The 4pσ level of CaH²⁰⁺ at R = 0.6 bohr

An electron in ℝ³ has H = −½Δ − 20/r_A − 1/r_B in atomic units, with A and B fixed 0.6 apart. In ξ = (r_A+r_B)/0.6 and η = (r_B−r_A)/0.6, 4pσ has axial angular momentum m = 0, 2 nodes in ξ and one node in η. We enclose the 4pσ eigenvalue E.

Bounds are rounded outwards (lower ones down, upper ones up). Gaps and percentages come from the printed numbers, unless stated otherwise.

At R = 0 the level is the 4p state of charge 21, at −441/32. 3sσ and 4pσ never cross, so at large R they end at −200/9 (n = 3 on A) and −25/2 (n = 4 on A), 4pσ with parabolic numbers n₁ = 2, n₂ = 1.

With E = −(50/9)p², 2r_Ar_B(H−E) splits into
X = −∂(ξ²−1)∂ + p²(ξ²−1) − 12.6ξ on ξ > 1 and Y = −∂(1−η²)∂ + p²(1−η²) − 11.4η on |η| < 1.
Let α be X's third eigenvalue, and β Y's second. Both grow with p, and they cancel at the p of 4pσ. So any p and λ with α ≥ λ ≥ −β prove E ≥ −(50/9)p², and the reverse inequalities prove the reverse.

For a lower bound take p = 1.56 and λ = −2.9, and put ν = 12.6/2p = 105/26 and x = 3.12(ξ−1). Expand in Laguerre functions, f = e^(−x/2) Σ cₖLₖ(x). X is the diagonal 6.24(k+1/2) − ν(ν−1) − 12.6, plus D†D with D = x d/dx + x/2 − 79/26. D†D is a sum of squares that link neighbouring k. Dropping the squares that reach k ≥ 4 can only lower X + 2.9. It leaves a diagonal tail ≥ 6.10 and this form, exact in the proof and rounded here:
−18.85c₀² − 12.61c₁² − 6.371c₂² − 0.1307c₃² + (3.038c₀ + c₁)² + (2.038c₁ + 2c₂)² + (1.038c₂ + 3c₃)².
Gaussian elimination, here and below on the exact form, gives the pivots −9.62 (c₀), −6.50 (c₁), 1.27 (c₂), 1.21 (c₃). Each negative one counts an eigenvalue under λ, and with 2 negative pivots, α ≥ −2.9.

On series Σ (2l+1)uₗPₗ(η) of Legendre polynomials, Y − 2.9 has the form Σ [(2l+1)(l²+l−14.3)uₗ² + 11.4(l+1)(uₗ−uₗ₊₁)² + 2.4336(l+1)(l+2)(uₗ−uₗ₊₂)²/(2l+3)]. Dropping the squares that reach l ≥ 7 leaves a tail ≥ 41.7 and this symmetric 7×7 band matrix:
l | diagonal | to l+1 | to l+2 | pivot
0 | −1.278 | −11.4 | −1.622 | −1.28
1 | 0.2203 | −22.8 | −2.920 | 102
2 | 21.29 | −34.2 | −4.172 | 22.7
3 | 72.03 | −45.6 | −5.408 | 19.6
4 | 164.7 | −57 | −6.637 | 26.6
5 | 303.5 | −68.4 | – | 111
6 | 435.1 | – | – | 366
With one negative pivot, β ≥ 2.9 and E ≥ −(50/9)(1.56)² ≥ −13.52.

For an upper bound keep every square, but set the coefficients with k ≥ 4 or l ≥ 7 to zero, which can only raise α and β. At p = 1.55, λ = −2.95 and ν = 126/31, X + 2.95 gives
−19.01c₀² − 12.81c₁² − 6.606c₂² − 0.4058c₃² + (3.065c₀ + c₁)² + (2.065c₁ + 2c₂)² + (1.065c₂ + 3c₃)² + (0.06452c₃)²,
with pivots −9.61 (c₀), −6.57 (c₁), 1.12 (c₂), −0.478 (c₃), so α < −2.95. Y − 2.95 gives Σ [(2l+1)(l²+l−14.35)uₗ² + 11.4(l+1)(uₗ−uₗ₊₁)² + 2.4025(l+1)(l+2)(uₗ−uₗ₊₂)²/(2l+3)]:
l | diagonal | to l+1 | to l+2 | pivot
0 | −1.348 | −11.4 | −1.602 | −1.35
1 | 0.033 | −22.8 | −2.883 | 96.4
2 | 20.97 | −34.2 | −4.119 | 22.0
3 | 71.57 | −45.6 | −5.339 | 17.4
4 | 164.1 | −57 | −6.552 | 7.74
5 | 310.7 | −68.4 | – | −379
6 | 523.2 | – | – | 562
With 2 negative pivots, β < 2.95 and E < −13.34.

Keeping N Laguerre and L Legendre terms, and tuning p, gives these bounds on E. The spreads are the distances between the two bounds on α, and on β, at the true p.
N | L | α spread | β spread | lower | upper | gap/(−E) | time
0 | 0 | – | – | −36.4 | none | – | 7 ms
4 | 3 | 0.0003 | 5 | −15.6 | −11.7 | 29% | 7 ms
4 | 5 | 0.0003 | 0.5 | −13.76 | −13.35 | 3.1% | 9 ms
4 | 7 | 0.0003 | 0.003 | −13.4077 | −13.4054 | 0.017% | 7 ms
4 | 9 | 0.0003 | 2×10⁻⁶ | −13.40576 | −13.40555 | 0.0016% | 7 ms
5 | 9 | 8×10⁻⁶ | 2×10⁻⁶ | −13.4057037 | −13.4056961 | 5.7×10⁻⁵% | 7 ms
6 | 11 | 5×10⁻⁷ | 5×10⁻¹⁰ | −13.40570010 | −13.40569972 | 2.8×10⁻⁶% | 8 ms
The first row, with no squares, solves 10p + 6.3/p − 39.69/p² = 22. With long cuts but one whole group of squares omitted, the bound is −25.9 without 11.4(1−η) (93% too low), −17.9 without D†D (34% too low) and −15.0 without p²(1−η²) (12% too low).

Uncertified, the eigenfunctions of X and Y for 4pσ have ⟨ξ⟩ = 2.355, ⟨ξ²⟩ = 7.478, ⟨η⟩ = 0.381 and ⟨η²⟩ = 0.310. So ⟨1/r_A⟩ = (10/3)(2.355 + 0.381)/(7.478 − 0.310) = 1.27, ⟨1/r_B⟩ = (10/3)(2.355 − 0.381)/(7.478 − 0.310) = 0.918. Their unrounded values give ⟨−½Δ⟩ = 13.0 and, by the virial theorem, dE/dR = 0.74.

Changing the number of η nodes from 1, cuts that reach a gap of 0.01% before rounding give:
level | ξ, η nodes | p | N | L | E
3sσ | 2, 0 | 2.0 | 4 | 7 | [−23.163, −23.161]
4pσ | 2, 1 | 1.6 | 4 | 8 | [−13.406, −13.405]
5dσ | 2, 2 | 1.3 | 5 | 8 | [−8.9084, −8.9082]
6fσ | 2, 3 | 1.1 | 7 | 8 | [−6.2576, −6.2571]
7gσ | 2, 4 | 0.90 | 9 | 9 | [−4.5312, −4.5310]